Counting the vibrational levels of ⁴⁰Ca⁺–¹³²Xe

Let ρ = r/(3.5 Å) > 0 be the scaled separation in ⁴⁰Ca⁺–¹³²Xe, and u = 1/ρ. Without rotation, in cm⁻¹,

H = −B d²/dρ² + V, B = 0.04487, V = −1010u⁴ − 4380u⁶ + 1230u⁸ + 4350u¹⁰ − 2510u¹² + 390u¹⁴.

B belongs to the reduced mass 30.67 daltons. V was fitted to counterpoise-corrected CCSD(T) energies in a diffuse triple-zeta basis from 2.8 to 7.8 Å (rms error 0.6% of the depth), so its coefficients are not the true long-range constants. The rounded numbers define H, whose continuum starts at 0.

Bound the number N of negative eigenvalues, and the scattering length of this model. All claims are about this model, not about experiment.

Bounds on the scattering length, and figures marked "at least" or "at most", are rounded outwards (lower ones down, upper ones up).

The substitution ψ(ρ) = ρφ(u) turns ⟨H⟩/B into ∫(φ′² + qφ²)du, where bound states have φ(0) = 0, and

q = V/(Bu⁴) ≈ −22510 − 97620u² + 27410u⁴ + 96950u⁶ − 55940u⁸ + 8692u¹⁰.

The long tail is now a finite well, since q ≥ 0 beyond u ≈ 1.21387. Bargmann's bound is the integral of u|q| over that well, about 16583.71 + 52984.76 − 14616.29 − 57125.37 + 38855.27 − 7413.2 = 29268.88, so N ≤ 29268.

The curve Au⁶ − Cu⁴ is solvable at zero energy, by u·exp(−√(A/B)u²/2) times Laguerre polynomials, and gains a level each time C/√(AB) passes 3, 7, 11, …. It lies under V for A = 2400 and C = 4362, as 3352 − 6780u² + 1230u⁴ + 4350u⁶ − 2510u⁸ + 390u¹⁰ ≥ 0. Then C/√(AB) = 420.34, so N ≤ 105.

By Sturm's oscillation theorem, N is the number of nodes of the solution of φ″ = qφ that decays into the repulsive wall; it need not vanish at u = 0. Enclose q between staircases and integrate from a point beyond which q ≥ 0. The higher staircase, started with φ = 0, raises H and can only lose nodes. The lower one, started with φ′ = 0, can only gain them. On 8 steps of 0.16, with the phase 0.16√(−q) of each step in units of π:

u | q at most | phase | nodes so far | q at least | phase | nodes so far
1.28 to 1.12 | 17100 | – | 0 | −22000 | 7.55 | 8
1.12 to 0.96 | −21900 | 7.54 | 7 | −47900 | 11.15 | 19
0.96 to 0.8 | −47800 | 11.13 | 18 | −56800 | 12.14 | 31
0.8 to 0.64 | −52700 | 11.69 | 30 | −56900 | 12.15 | 43
0.64 to 0.48 | −42500 | 10.50 | 41 | −52800 | 11.70 | 55
0.48 to 0.32 | −32100 | 9.12 | 50 | −42600 | 10.51 | 65
0.32 to 0.16 | −24900 | 8.04 | 58 | −32200 | 9.14 | 74
0.16 to 0 | −22500 | 7.64 | 65 | −25000 | 8.05 | 82

These staircases give 65 ≤ N ≤ 82. Once the two counts agree, no level crosses zero between the staircases, and the scattering length −3.5φ′(0)/φ(0) Å lies between theirs. Starting from u = 1.3:

steps | N | scattering length (Å) | time
16 | 69 to 77 | no bound | 60 ms
64 | 72 to 75 | no bound | 300 ms
256 | 73 to 74 | no bound | 20 ms
1024 | 73 to 74 | no bound | 80 ms
4096 | 73 | [−14457, −3712] | 300 ms
16384 | 73 | [−6950, −5161] | 1.3 s
65536 | 73 | [−6152, −5713] | 5.1 s

So ⁴⁰Ca⁺–¹³²Xe has exactly 73 vibrational levels in this model. Bargmann's integral is 401 times that, and the solvable curve has 32 too many. The semiclassical count, the integer part of ∫√(−q)du/π + 1/4 = 73.972, is right. Gribakin and Flambaum's estimate of the length is −525.110 tan 73.4717375π = −5899 Å, which is not excluded. Some other isotopes, with 65536 steps:

pair | B | semiclassical | N | scattering length (Å)
⁴⁰Ca⁺–¹²⁹Xe | 0.0451 | 73.78 | 73 | [−652.4, −643.7]
⁴⁰Ca⁺–¹³¹Xe | 0.04494 | 73.91 | 73 | [−1929, −1880]
⁴²Ca⁺–¹³¹Xe | 0.04332 | 75.28 | 75 | [441.5, 447.5]
⁴⁴Ca⁺–¹²⁹Xe | 0.04198 | 76.47 | 76 | [54.2, 58.0]

Gaps and ratios use the printed bounds unless stated. Intermediate decimals and uncertified values are each rounded from full precision.